Density-matrix conditions for a 10-site piece of the triangular lattice in the Hubbard model

The sites, with one orbital each, lie on a triangular grid:

 1   2   3   4
       5       6   7
     8   9      10

The 12 nearest-neighbour bonds are 1–2–3–4, 6–7, 8–9, 2–5, 3–5, 4–6, 5–8, 5–9, 6–10 and 7–10. The Hamiltonian is H = −t Σ hᵢⱼ + U Σ nᵢ↑nᵢ↓, where hᵢⱼ = Σσ (c†ᵢσ cⱼσ + h.c.) hops along a bond. Here t = 1 and U = 4, so energies are in units of t.

We bound E₀, the lowest energy of this finite lattice model with six electrons and any spin, by minimizing ⟨H⟩ under conditions that every two-electron density matrix obeys. The dual solutions are verified in interval arithmetic.

Bounds are rounded outwards (lower ones down, upper ones up). Gaps, gains and their percentages come from the printed numbers, and those marked ≤ are rounded up.

The one-electron levels are −2.716, −2.174, −1.315, −0.674, 0.156, 1 (twice), 1.176, 1.673 and 1.873, so six free electrons close a shell below a gap of 0.641. The best determinant found, which breaks spin symmetry with |n↑ − n↓| up to 0.55, gives E₀ ≤ −8.854 and a Lanczos vector of spin 0 over 14,400 determinants gives E₀ ≤ −9.924, a correlation energy of 1.070.

Averaged over spin rotations and the four permutations of the sites that preserve H, the one- and two-electron density matrices have 1331 distinct entries, which fix ⟨H⟩ and are tied by ⟨Σnᵢ⟩ = 6 and ⟨c†c(Σnᵢ − 6)⟩ = 0. Condition D asks for ⟨A†A⟩ ≥ 0 for every combination A of products cc, which gives blocks of 55 singlet and 45 triplet pairs. Alone, it lets all 15 electron pairs take the ground state of two electrons with the one-body terms divided by 5. That energy is at least −0.9849 for a singlet and −0.9780 for a triplet, so E₀ ≥ 15×(−0.9849) = −14.7735. This puts 4.40 electrons in one orbital.

Q does the same for c†c†, and G for c†c less a constant, with 100 charge and 100 spin operators. T1 and T2 ask for ⟨A†A + AA†⟩ ≥ 0 with A made of ccc or of c†cc, in which three-electron terms cancel; T2 has 1000 spin-½ and 450 spin-3/2 operators. Symmetry splits the blocks further.

conditions | largest block | seconds | E₀ ≥ | gap/correlation energy
DQ | 38 | 1.5 | −11.136 | 113%
DG | 66 | 2.3 | −10.082 | 15%
DQG | 66 | 2.5 | −10.048 | 12%
DQG + T1 | 184 | 9.2 | −10.011 | 8.1%
DQG + T2 terms within a bond | 66 | 2.8 | −10.044 | 11%
DQG + T2 terms on any two sites | 182 | 4.1 | −10.016 | 8.6%
DQG + T1 + T2 | 560 | 140 | −9.942 | 1.7%

The optima found violate the missing conditions by these lowest eigenvalues, for A with a unit vector of coefficients over distinct products of spin orbitals.

optimum | Q (singlet, triplet) | G (charge, spin) | T1 (spin ½, 3/2) | T2 (spin ½, 3/2)
D | −2.0, −2.0 | −5.0, −8.8 | −2.0, −2.0 | −8.8, −8.8
DQ | imposed | −0.12, −0.23 | −0.054, −0.027 | −0.25, −0.25
DG | −0.060, ≥ 0 | imposed | −0.065, −0.010 | −0.091, −0.021
DQG | imposed | imposed | −0.024, −0.0054 | −0.032, −0.018
DQG + T1 | imposed | imposed | imposed | −0.017, −0.017

A most violated T2 operator at the DQG optimum has 1%, 53% and 46% of its weight on one, two and three sites. Of the 0.106 that T1 and T2 gain together, T1 alone brings 35% and T2 within bonds 4%. Taking one block out of DQG lowers its unrounded bound by 0.977 for D's singlets, 0.316 for G's spin block, 0.038 for G's charge block, 0.034 for Q's singlets and 0.011 for D's triplets, and by under 0.001 for Q's triplets. Some of the uncertified optimal moments compare with the symmetry-averaged trial state's as follows.

moment | DQ | DQG | all five | trial state
⟨n₁⟩ | 0.363 | 0.456 | 0.443 | 0.439
⟨n₂⟩ | 0.633 | 0.622 | 0.620 | 0.620
⟨n₃⟩ | 0.614 | 0.602 | 0.605 | 0.605
⟨n₄⟩ | 0.450 | 0.495 | 0.459 | 0.450
⟨n₅⟩ | 0.701 | 0.687 | 0.685 | 0.685
⟨n₁↑n₁↓⟩ | 0.001 | 0.003 | 0.005 | 0.005
⟨n₂↑n₂↓⟩ | 0.013 | 0.036 | 0.041 | 0.042
⟨n₃↑n₃↓⟩ | 0.010 | 0.029 | 0.034 | 0.036
⟨n₄↑n₄↓⟩ | 0.001 | 0.008 | 0.012 | 0.012
⟨n₅↑n₅↓⟩ | 0.020 | 0.057 | 0.063 | 0.064
⟨h₁₂⟩ | 0.837 | 0.890 | 0.886 | 0.887
⟨h₂₃⟩ | 1.118 | 1.012 | 1.043 | 1.054
⟨h₂₅⟩ | 0.683 | 0.689 | 0.660 | 0.651
⟨h₃₄⟩ | 0.764 | 0.771 | 0.766 | 0.761
⟨h₃₅⟩ | 0.686 | 0.710 | 0.676 | 0.667
⟨S₁·S₂⟩ | −0.100 | −0.066 | −0.066 | −0.067
⟨S₂·S₃⟩ | −0.296 | −0.179 | −0.188 | −0.191
⟨S₂·S₅⟩ | −0.108 | −0.068 | −0.056 | −0.054
⟨S₃·S₄⟩ | −0.086 | −0.051 | −0.048 | −0.047
natural occupation 2 | 1.946 | 1.900 | 1.898 | 1.899
natural occupation 3 | 1.793 | 1.679 | 1.767 | 1.797
natural occupation 4 | 0.065 | 0.214 | 0.165 | 0.145
natural occupation 5 | 0.054 | 0.070 | 0.071 | 0.072

As the electron number N varies, the first three rungs give these lower bounds.

N | best determinant | trial spin | E₀ ≤ | DQ | DG | DQG | last gap/correlation energy
2 | −4.92542 | 0 | −5.03890 | −5.03891 | −5.03891 | −5.03891 | ≤0.01%
3 | −6.7917 | 1/2 | −7.0615 | −7.170 | −7.0700 | −7.0660 | 1.7%
4 | −7.904 | 0 | −8.521 | −8.953 | −8.558 | −8.542 | 3.4%
5 | −8.640 | 1/2 | −9.395 | −10.175 | −9.512 | −9.483 | 12%
6 | −8.854 | 0 | −9.924 | −11.136 | −10.082 | −10.048 | 12%
7 | −8.676 | 1/2 | −9.935 | −11.649 | −10.258 | −10.190 | 20%
8 | −7.962 | 0 | −9.408 | −11.607 | −9.880 | −9.755 | 24%